Weighted clusters for the spin-1/2 Heisenberg model on a four-coordinated tetragonal net, J = (−1, 0.2)

Spins 1/2 sit on an infinite four-coordinated tetragonal net. Its 3D cell has eight sites (A1 to A8), and A6(−1,0,1) is A6 shifted by (−1,0,1) cells. Each cell's 16 bonds form two symmetry classes:
class 1, J₁ = −1: A1–A4, A1–A6(−1,0,1), A2–A3, A2–A5(0,−1,3), A3–A7(0,−1,−1), A4–A8(−1,0,−1), A5–A7, A6–A8(0,0,2) (making chains)
class 2, J₂ = 0.2: A1–A2, A1–A2(0,0,−1), A3–A6, A3–A6(0,0,−1), A4–A5, A4–A5(0,0,1), A7–A8, A7–A8(0,0,1) (making chains)
H = Σ J Sᵢ·Sⱼ counts each bond once, with ħ = 1. Bound the ground-state energy per site, e.

Bounds are rounded outwards (lower ones down, upper ones up), and a tiny safety margin can shift even round values. Unless stated otherwise, gaps and percentages come from the printed numbers.

Let c₁, c₂ be the means of ⟨S·S⟩ over each class. Then e = −c₁ + 0.2 c₂. Adding angular momenta shows −c₁ ≥ −1/4 on a bond and 2c₂ ≥ −1 on a two-arm star (A1, A2, A2(0,0,−1)). Multiplying by 1 and 0.1 and summing gives e ≥ −0.3500.

Any state bounds e from above. These repeat a unit along the given cell vectors, perhaps with commuting or disjoint gates on top, so that interval arithmetic can evaluate them on the infinite lattice.
optimized unit | repeated by | e ≤
eight unentangled spins | (1,0,0) (0,1,0) (0,0,1) | −0.3 + 10⁻⁶
eight spins with 16 commuting gates exp(−iθSᶻSᶻ), one a bond, in local axes | (1,0,0) (0,1,0) (0,0,1) | −0.3045
two 12-site clusters | (1,0,0) (0,1,1) (0,0,3) | −0.3 + 10⁻⁶
two 12-site clusters joined by six 4-site gates | (1,0,0) (0,1,1) (0,0,3) | −0.3034

For Anderson's cluster bound, spread one cell's total couplings, −8 for c₁ and 1.6 for c₂, over the matching terms in a cluster, to make an operator W. Averaged over its symmetry copies, ⟨W⟩ = 8e in the ground state, so e ≥ λ/8 for its lowest eigenvalue λ. The weights can be tuned, and other terms added with weights that cancel over equivalent places, since neither changes that average. These are six of 48 clusters tried with tuned weights, each the best trade-off of bound and simplicity in its size range, except III, picked as a weaker contrast:
I, a class-1 bond with four of its six neighbours: A1, A4, A2(0,0,−1), A5(0,0,1), A2, A5
II, a class-1 bond with four of its six neighbours and two further sites: A1, A4, A2(0,0,−1), A5(0,0,1), A2, A5, A2(0,1,−2), A5(0,−1,2)
III, an octagon: A1, A2, A3, A6(0,0,−1), A8(0,0,1), A7(0,0,1), A5(0,0,1), A4
IV, an octagon with three of its 16 neighbours: A1, A2, A3, A6(0,0,−1), A8(0,0,1), A7(0,0,1), A5(0,0,1), A4, A2(0,0,−1), A3(0,0,−1), A7
V, A1 with its four neighbours and eight further sites: A1, A2, A2(0,0,−1), A4, A6(−1,0,1), A1(0,0,1), A1(0,0,−1), A5(0,0,1), A3(−1,0,1), A3, A5(0,−1,2), A5, A3(−1,0,2)
VI, an octagon with six of its 16 neighbours: A1, A2, A3, A6(0,0,−1), A8(0,0,1), A7(0,0,1), A5(0,0,1), A4, A2(0,0,−1), A3(0,0,−1), A7, A5, A4(0,0,1), A6

The table has certified lower bounds on e, with the number of free weights in brackets. The gap is from a row's best bound to the best trial state's energy, relative to that energy's magnitude, 0.3045.
cluster | sites | bonds by class | equal weights | tuned weights | added pair terms | added four-site terms | gap | seconds
I | 6 | 1+4 | −0.3270 | −0.3270 (1) | none free | none free | 7.4% | <0.1
II | 8 | 3+4 | −0.3240 | −0.3215 (2) | −0.3205 (3) | none free | 5.3% | 0.2
III | 8 | 4+4 | −0.3356 | none free | −0.3356 (1) | none free | 10% | 0.2
IV | 11 | 5+7 | −0.3212 | −0.3198 (10) | −0.3166 (42) | not run | 4.0% | 7
V | 13 | 4+8 | −0.3248 | −0.3171 (4) | −0.3161 (15) | not run | 3.8% | 2
VI | 14 | 6+10 | −0.3210 | −0.3176 (6) | −0.3162 (33) | not run | 3.8% | 9
On V, tuned weights close 38% of the gap from −0.3248 and added pair terms 4.9%. The 6 sites of I beat the 8 of III by 0.0086.

Number the sites of V from 1 to 13. Each row's terms share its weight evenly.
for | terms | equal weight | mean in a ground state of that W | tuned weight
c₁ | 1–4, 1–5 | −4 | 0.244 | −6.04
c₁ | 2–10, 3–11 | −4 | 0.249 | −1.96
c₂ | 1–2, 1–3 | 0.4 | −0.243 | 0.82
c₂ | 2–6, 3–7 | 0.4 | −0.509 | 0.07
c₂ | 4–8, 5–9 | 0.4 | −0.407 | 0.35
c₂ | 4–12, 5–13 | 0.4 | −0.407 | 0.36
Equal weights let c₂ be −0.509 on 2–6 but −0.243 on the equivalent 1–2. Tuning gives these two terms the weights 0.035 and 0.41, and both means become −0.355 in a mixture of the tuned W's lowest states. For total Sᶻ = 1/2, 3/2, 5/2, 7/2, 9/2, W's lowest levels are −2.5365, −2.5365, −2.5207, −2.4991, −2.2713, and no other sector goes below the least of them. With these rounded weights, interval Cholesky factorization proves W ≥ −2.5365, so e ≥ −0.3171.

That optimum still tells apart operators that the lattice makes equivalent. Added terms equalize the sets (a) and (b) in turn, each the best of up to four tried, using six of the eleven further free weights.
set | added terms | mean just before its turn | weight
(a) | S·S on 1–12, 1–13 | −0.298 | 0.2
(a) | S·S on 2–4, 3–5 | −0.310 | −0.2
(a) | S·S on 6–8, 7–9 | −0.289 | 0
(a) | S·S on 6–10, 7–11 | −0.380 | 0
(b) | S·S on 1–8, 1–9 | −0.290 | 0
(b) | S·S on 1–10, 1–11 | −0.293 | 0.35
(b) | S·S on 2–5, 3–4 | −0.306 | −0.35
(b) | S·S on 6–13, 7–12 | −0.303 | 0
The six earlier weights are now −8.01, 0.01, 1.03, 0.02, 0.33, 0.22. With this rounding, W ≥ −2.5291, so e ≥ −0.3162, a gain of 0.0009. With unrounded weights, the two steps bring 69% and 31% of the gain. The table's −0.3161 comes from a separate certificate, with all 15 free weights tuned to seven decimals.

The best lower bound is the table's entry for V with added pair terms, whose certificate isn't printed. So −0.3161 ≤ e ≤ −0.3045, which is 0.0045 to 0.0161 below the unentangled state's −0.3. Quantum Monte Carlo on 1536 sites at temperature 1/40 gives an uncertified −0.3063 ± 0.0001, 84% of the way from the lower bound to the upper.
uncertified mean | optimum of cluster V | best trial state | difference × coefficient in e
c₁ | 0.2468 | 0.2459 | 0.0009
c₂ | −0.3466 | −0.2930 | 0.0107
The last column adds up to 0.0116, which is cluster V's gap.

Retuning cluster V, without added terms, at other values of J₂ gives these bounds, beside its uncertified means:
J₂ | e ≥ | c₁ | c₂
−0.4 | −0.3501 | 0.25 | 0.25
−0.2 | −0.3001 | 0.25 | 0.25
0 | −0.2501 | 0.25 | −0.02
0.4 | −0.3908 | 0.24 | −0.38
0.6 | −0.4687 | 0.23 | −0.40
1 | −0.6329 | 0.21 | −0.42
Used as a trial state at another J₂, the original ground state has energy e + (c₂)(J₂ − 0.2), which can't be below that row's bound. Since e ≤ −0.3045, J₂ = 0.6 gives c₂ ≥ (−0.4687 + 0.3045)/0.4 ≥ −0.411 and J₂ = 0 gives c₂ ≤ (−0.2501 + 0.3045)/(−0.2) ≤ −0.272.